H at 0.6 bohr from a hard wall, in an electric field of 0.15: a lower bound from the local energy, built term by term

An electron moves at distance r from a nucleus of charge 1 fixed at the origin. An electric field of 0.15 is parallel to z. A hard wall confines it to z ≥ −0.6. E is the ground-state energy. In atomic units
  H = −∇²/2 + V, with V = 3z/20 − 1/r.
A large variational calculation gives E ≈ −0.006985 (computed). The task is to prove a lower bound without a basis set.

The configurations are |z| ≤ r with z ≥ −0.6. The lowest state is unique and has no nodes, so it is a function of r and z. With Δ = ∇²,
  |∇r|² = 1, |∇z|² = 1, ∇r·∇z = z/r, Δr = 2/r, Δz = 0.

The local energy of φ = exp(−S) is
  W = Hφ/φ = V + ΔS/2 − |∇S|²/2.
For any state ψ of this form, integration by parts gives ⟨ψ|H − W|ψ⟩ = ∫|∇ψ − ψ∇φ/φ|²/2 ≥ 0, so E ≥ inf W (Barta's inequality). Here S must be finite inside the region. It may have cusps, but no kink across a surface, which would add a delta function to W. W is concave in the coefficients of S, so optimizing them is a convex problem with one constraint for each configuration, and only a few constraints are active. Adding a multiple of f to S changes W at the rate Δf/2 − ∇S·∇f. It can raise the best bound by at most its coefficient times the sum of these rates, weighted by the active constraints' Lagrange multipliers. Limits are for ε → 0⁺. Where W diverges, the constraint is that its leading coefficient is not negative, and the rates are those of that coefficient. The rates use the printed coefficients. Multipliers and optimized values are only computed. The multipliers add up to 1, apart from those where W diverges, and negligible ones are left out. “Proved” means that W ≥ the bound, with its denominators cleared, was verified rigorously for all configurations by Bernstein subdivision. Proved bounds are rounded down, and the gaps and their percentages come from the bounds and E as printed.

Start with S = αr + βz + γ ln(0.6 + z), for which
  W = (α − 1)/r − α²/2 + 3z/20 − γ/(2(0.6 + z)²) − (β + γ/(0.6 + z))²/2 − αz(β + γ/(0.6 + z))/r.
With γ = −0.5, β = 0.29 and α = 1.04, E ≥ −0.3 is proved, which leaves a gap of 0.29 to the computed E.
At the optimum, the active constraints are:
  (1) r = 1/ε + 0.8, z = 0.8 (far away, at 90° to +z): W → −α²/2 − β²/2 − 5βγ/7 − 25γ²/98 − 25γ/98 + 3/25, multiplier 0.51
  (2) r = 1.7, z = 1.7 (along +z): multiplier 0.32
  (3) r = 0.17, z = −0.17 (along −z): multiplier 0.17
Constraint (1) lies on r = 1/ε + z, where
  W → −α²/2 + 3z/20 − γ/(2(0.6 + z)²) − (β + γ/(0.6 + z))²/2.

Each new term comes from a scan of simple ones, with constants sized from the variational wave function. Every candidate in turn is added, with all the coefficients roughly optimized, and one is picked by how much of the gap it closes, with a penalty for a long Δf. The other candidates shown are sampled afterwards, favouring those that gain, but leaving out any that beat it or nearly tie. Pairs of the candidates shown are tried too, though some may be skipped. A pair is kept only if it looks clearly better than those tried that include the term picked and have no tiny coefficient. The search also tries dropping a term that it added earlier, or changing any constant in it. These tries are reported only when they are adopted.

Round 1. About 45 candidates are tried for a term δf, including these:
  f = z/(0.5 + r), Δf = 2z/(0.5 + r)³ − 4z/(r(0.5 + r)²).
  f = z², Δf = 2. It makes ε²W → −2δ² at r = 1/ε, z = 1/ε, so δ = 0.
  f = 1/(1 + r + z), Δf = −2/(r(1 + r + z)²) + 4/(1 + r + z)³ + 4z/(r(1 + r + z)³).
  f = ln(5 + z²), Δf = 2/(5 + z²) − 4z²/(5 + z²)².
  f = ln(0.5 + r), Δf = 2/(r(0.5 + r)) − 1/(0.5 + r)².
  f = z²/(10 + r²), Δf = 2/(10 + r²) − 14z²/(10 + r²)² + 8r²z²/(10 + r²)³.
With all the coefficients optimized again:
  f | rates at (1), (2), (3) | weighted sum | best δ | bound
  z/(0.5 + r) | 0, −0.37, 6.0 | 0.90 | 0.16 | −0.215
  1/(1 + r + z) | 0, 0.13, −5.9 | −0.96 | −0.50 | −0.090
  ln(5 + z²) | 0.16, −0.45, 0.067 | −0.051 | −0.92 | −0.264
  ln(0.5 + r) | 0, −0.34, 4.8 | 0.71 | 0.18 | −0.238
  z²/(10 + r²) | 0, −0.26, 0.033 | −0.078 | −0.17 | −0.278
Keep 1/(1 + r + z), so that S = αr + βz + γ ln(0.6 + z) + δ/(1 + r + z).
With δ = −0.5, γ = −0.81, β = 0.21 and α = 0.83, E ≥ −0.094 is proved, which leaves a gap of 0.087.
At the optimum, the active constraints are:
  (1) r = 0.77, z = 0.77 (along +z): multiplier 0.56
  (2) r = 1/ε + 0.8, z = 0.8 (far away, at 90° to +z): W → −α²/2 − β²/2 − 5βγ/7 − 25γ²/98 − 25γ/98 + 3/25, multiplier 0.39
  (3) r = 0.37, z = −0.37 (along −z): multiplier 0.05
Constraint (1) lies on r = z, where
  W = (α − 1)/z + 3z/20 − δ/(z(1 + 2z)²) + 4δ/(1 + 2z)³ − γ/(2(0.6 + z)²) − (α + β − 2δ/(1 + 2z)² + γ/(0.6 + z))²/2.

Round 2. About 45 candidates are tried for a term ηf, including these:
  f = z³/r², Δf = 6z/r² − 10z³/r⁴.
  f = z²/(2 + r²), Δf = 2/(2 + r²) − 14z²/(2 + r²)² + 8r²z²/(2 + r²)³.
  f = rz, Δf = 4z/r. It makes ε²W → −η²/2 at r = 1/ε, z = 0, so η = 0.
  f = ln(2 + r²), Δf = 6/(2 + r²) − 4r²/(2 + r²)².
  f = ln(5.6 + z), Δf = −1/(5.6 + z)².
  f = 1/(5.6 + z), Δf = 2/(5.6 + z)³.
The rates are left out, because not all their weighted sums are reliable.
With all the coefficients optimized again:
  f | best η | bound
  z³/r² | no gain (meaning under about 1% of what is left to gain)
  z²/(2 + r²) | −0.091 | −0.085
  ln(2 + r²) | 0.11 | −0.081
  ln(5.6 + z) | −3.2 | −0.075
  1/(5.6 + z) | 9.7 | −0.077
Keep ln(5.6 + z), so that S = αr + βz + γ ln(0.6 + z) + δ/(1 + r + z) + η ln(5.6 + z).
With η = −3, δ = −0.6, γ = −0.778, β = 0.65 and α = 0.85, E ≥ −0.079 is proved, which leaves a gap of 0.072.
At the optimum, the active constraints are:
  (1) r = 1.18, z = 1.18 (along +z): multiplier 0.55
  (2) r = 0.76, z = 0.09 (at 83° to +z): multiplier 0.26
  (3) r = 1/ε + 0.65, z = 0.65 (far away, at 90° to +z): W → −α²/2 − β²/2 − 4βγ/5 − 4βη/25 − 8γ²/25 − 16γη/125 − 8η²/625 − 8γ/25 − 8η/625 + 39/400, multiplier 0.15
  (4) r = 0.38, z = −0.38 (along −z): multiplier 0.04
Constraint (4) lies on r = −z, where
  W = −(α − δ − 1)/z + 3z/20 − η/(2(5.6 + z)²) − γ/(2(0.6 + z)²) − (α − β − η/(5.6 + z) − γ/(0.6 + z))²/2.

Round 3. About 40 candidates are tried for a term ζf, including these:
  f = z²/(5 + r)², Δf = 2/(5 + r)² − 12z²/(r(5 + r)³) + 6z²/(5 + r)⁴.
  f = z²/(10 + r²).
  f = 1/(3 + r + z), Δf = −2/(r(3 + r + z)²) + 4/(3 + r + z)³ + 4z/(r(3 + r + z)³).
  f = ln(10 + r² − z²), Δf = 40/(10 + r² − z²)².
  f = 1/(1.1 + z), Δf = 2/(1.1 + z)³.
With all the coefficients optimized again:
  f | rates at (1), (2), (3), (4) | weighted sum | best ζ | bound
  z²/(5 + r)² | −0.037, 0.034, 0, −0.085 | −0.015 | −1.6 | −0.065
  z²/(10 + r²) | −0.11, 0.11, 0, −0.23 | −0.041 | −0.38 | −0.065
  1/(3 + r + z) | 0.047, −0.035, 0, −0.29 | 0.0052 | 1.1 | −0.072
  ln(10 + r² − z²) | 0.2, 0.034, 0, 0.2 | 0.13 | 0.22 | −0.058
  1/(1.1 + z) | 0.22, 0.093, 0.039, −5.6 | −0.073 | −0.37 | −0.064
Keep ln(10 + r² − z²), so that S = αr + βz + γ ln(0.6 + z) + δ/(1 + r + z) + η ln(5.6 + z) + ζ ln(10 + r² − z²).
With ζ = 0.2, η = −4.9, δ = −0.6, γ = −0.775, β = 0.976 and α = 0.805, E ≥ −0.06 is proved, which leaves a gap of 0.053.
At the optimum, the active constraints are:
  (1) r = 2.43, z = 1.89 (at 39° to +z): multiplier 0.29
  (2) r = 3.3, z = 0.7 (at 78° to +z): multiplier 0.26
  (3) r = 0.6, z = 0.6 (along +z): multiplier 0.24
  (4) r = 0.7, z = 0.044 (at 86° to +z): multiplier 0.18
  (5) r = 0.38, z = −0.38 (along −z): multiplier 0.03

Round 4. About 40 candidates are tried for a term κf, including these:
  f = ln(2 + r²).
  f = z²/r, Δf = 2/r − 4z²/r³.
  f = ln(5 + r²), Δf = 6/(5 + r²) − 4r²/(5 + r²)².
  f = z³/r².
  f = 1/(1.1 + z).
  f = z²/(0.5 + r), Δf = 2/(0.5 + r) − 6z²/(r(0.5 + r)²) + 2z²/(0.5 + r)³.
The rates are left out, because not all their weighted sums are reliable.
With all the coefficients optimized again:
  f | best κ | bound
  ln(2 + r²) | 0.073 | −0.055
  z²/r | −0.0034 | −0.057
  ln(5 + r²) | no gain
  z³/r² | −0.0013 | −0.058
  1/(1.1 + z) | −0.34 | −0.049
  z²/(0.5 + r) | −0.0081 | −0.057
Keep 1/(1.1 + z), so that S = αr + βz + γ ln(0.6 + z) + δ/(1 + r + z) + η ln(5.6 + z) + ζ ln(10 + r² − z²) + κ/(1.1 + z).
With κ = −0.34, ζ = 0.2, η = −4.5, δ = −0.55, γ = −1, β = 0.977 and α = 0.793, E ≥ −0.051 is proved, which leaves a gap of 0.044.

In all, S = 0.793r + 0.977z − ln(0.6 + z) − 0.55/(1 + r + z) − 4.5 ln(5.6 + z) + 0.2 ln(10 + r² − z²) − 0.34/(1.1 + z)
gives E ≥ −0.051. The gap is 15% of the first one. Optimized, all the terms give −0.049, and leaving out one that was added earlier would give:
  without 1/(1 + r + z): −0.26
  without ln(5.6 + z): −0.076
  without ln(10 + r² − z²): −0.064